Pairing of 12 active neutrons in the sd and f7/2 orbits above ¹⁶O: quasi-spin bounds

Above a frozen core, the model keeps four levels (d5/2, s1/2, d3/2, f7/2) at ε = 0, 0.9, 5.1, 10 MeV, with room for Ω = 3, 1, 2, 4 time-reversed pairs. All 12 neutrons are paired (seniority 0). With p_j pairs in level j, and S₊ = Σ S_j₊ creating a pair in any state,
H = 1.8 p₂ + 10.2 p₃ + 20 p₄ − G S₊S₋, G = 5 MeV.
Bound the lowest energy E in this sector.

Bounds are rounded outwards (lower ones down, upper ones up), and the terms that go into them to the safe side. Gaps come from the printed numbers, unless stated otherwise.

The levels are quasi-spins 3/2, 1/2, 1, 2, with S_j₊S_j₋ = p_j(Ω_j − p_j + 1). The Fermi sea p = (3, 1, 2, 0) gives E ≤ 22.2 − 5·(3·1 + 1·1 + 2·1) = −7.8. The total quasi-spin is ≤ 5, so its Casimir gives S₊S₋ ≤ 6·5 = 30 and E ≥ 22.2 − 5·30 = −127.8. The state φ that attains 30 fills each level to 3/5, and has energy (3/5)·102.2 − 150 ≤ −88.6.

Cauchy–Schwarz. Here the hole ordering S₊S₋ = S₋S₊ + 2 does better. With weights w = 0.29, 0.11, 0.23, 0.37 of sum 1, S₋S₊ ≤ Σ S_j₋S_j₊/w_j, so H ≥ Σ f_j(p_j) − 10 with convex f_j:
f₁ = −(5/0.29)(p + 1)(3 − p), increments −17.2, 17.2, 51.7
f₂ = 1.8 p − (5/0.11)(p + 1)(1 − p), increments 47.3
f₃ = 10.2 p − (5/0.23)(p + 1)(2 − p), increments 10.2, 53.7
f₄ = 20 p − (5/0.37)(p + 1)(4 − p), increments −7.0, 20.0, 47.0, 74.1
The 6 smallest increments end at 47.0 (next: 47.3) and give p = (2, 0, 1, 3), so E ≥ −51.73 − 45.46 − 33.28 + 5.94 − 10 ≥ −134.6.

Pair vibrations (RPA). Close the lowest three levels, with six pairs and energy 22.2. Let b = S_j₋/√Ω_j above and S_j₊/√Ω_j below. Then b†b is at most the number of excitations and [b, b†] ≤ 1, so Bogoliubov's sum of squares for true bosons, if stable, still bounds H from below. Give the bosons the coupling 0.66, and bound the other 4.34 of G by the Casimir. The modes solve
3/z + 1/(z − 1.8) + 2/(z − 10.2) + 4/(20 − z) = 1/0.66.
At z = 13.64 the left side is at most 0.2200 + 0.0845 + 0.5814 + 0.6290 < 1/0.66, so this chemical potential is stable, and the roots below that are ≤ 1.06, 3.32 and 13.64. Their shifts from the closed levels give the zero-point energy, so E ≥ 22.2 − (1.06 − 0) − (3.32 − 1.8) − (13.64 − 10.2) − 4.34·30 ≥ −114.1.

Barta. No off-diagonal element of H is positive, so E is at least the least local energy Hψ/ψ of any ψ > 0. With the amplitude Π x_j^p_j on each placement of the 6 pairs, Hψ/ψ = Σ 2ε_j p_j − G[6 + (Σ p_j/x_j)(Σ (Ω_j − p_j) x_j)]. For x = 1, 0.969, 0.839, 0.675, the five lowest of the 20 fillings p and the highest are
(1, 1, 0, 4): 81.8 − 5·(6 + 7.958·3.678) ≥ −94.55
(2, 0, 0, 4): 80 − 5·(6 + 7.92593·3.647) ≥ −94.53
(0, 0, 2, 4): 100.4 − 5·(6 + 8.3098·3.969) ≥ −94.51
(0, 1, 1, 4): 92 − 5·(6 + 8.1499·3.839) ≥ −94.44
(3, 1, 2, 0): 22.2 − 5·(6 + 6.4158·2.7) ≥ −94.42
(1, 1, 2, 2): 62.2 − 5·(6 + 7.3788·3.35) ≥ −91.40
So E ≥ −94.55.

Two-level pieces. Write H as a sum of three pieces, each with one step of the spectrum and a share of G, so that E is at least the sum of their minima. With q pairs above level k, a piece is tridiagonal in q, for two quasi-spins that Perron–Frobenius makes maximal.
k | piece | quasi-spins | q | lowest ≥
1 | 1.8 q − 0.4 S₊S₋ | 3/2, 7/2 | 3 to 6 | −4.868
2 | 8.4 q − 2.05 S₊S₋ | 2, 3 | 2 to 6 | −33.409
3 | 9.8 q − 2.55 S₊S₋ | 3, 2 | 0 to 4 | −55.433
Piece 1 has diagonal (−1.8, −0.8, 1.8, 6) and off-diagonal −0.4·(√48, √60, 6). Shifted by 4.868, its pivots are 3.07, 1.56, 0.533, 0.057 > 0.
Piece 2 has diagonal (−11.9, −11.7, −3.3, 13.3, 38.1) and off-diagonal −2.05·(√48, √72, √60, √24). Shifted by 33.409, its pivots are 21.5, 12.3, 5.57, 1.44, 1.5 > 0.
Piece 3 has diagonal (−15.3, −25.9, −26.3, −16.5, 3.5) and off-diagonal −2.55·(√24, √60, √72, √48). Shifted by 55.433, its pivots are 40.1, 25.6, 13.9, 5.30, 0.013 > 0.
Summing all three, E ≥ −93.71.

The projected BCS state (S₁₊ + 0.97 S₂₊ + 0.82 S₃₊ + 0.67 S₄₊)⁶|0⟩/6! has a squared norm of about 21.7, the t⁶ coefficient of (1 + t)³ (1 + 0.9409 t) (1 + 0.6724 t)² (1 + 0.4489 t)⁴. It has ⟨p⟩ ≈ 2.12, 0.691, 1.21, 1.98 and, from unrounded values, Σ 2ε_j⟨p_j⟩ ≤ 53.2253 and ⟨S₊S₋⟩ ≥ 29.19544, so E ≤ 53.2253 − 5·29.19544 ≤ −92.751. Barta's least and greatest local energies Hψ/ψ for a converged ψ > 0 (20 components, 10 ms) give −92.756 ≤ E ≤ −92.755, with ⟨p⟩ ≈ 2.12, 0.690, 1.21, 1.98. That upper bound is a gain of 84.955 MeV on the sea, of which this projected state misses 0.0047%.

The column G = 5 gives the gap from each lower bound above to −92.755, as a share of that gain. The other two use their own gains, and retuned, unrounded bounds.
method | G = 1.25 | G = 5 | G = 20 | time
Casimir | 377% | 41% | 8.6% | <1 ms
Cauchy–Schwarz | 64% | 49% | 42% | 30 ms
bosons | 157% | 25% | 5.5% | 80 ms
Barta | 54% | 2.1% | 0.099% | 20 ms
two-level pieces | 39% | 1.1% | 0.055% | 30 ms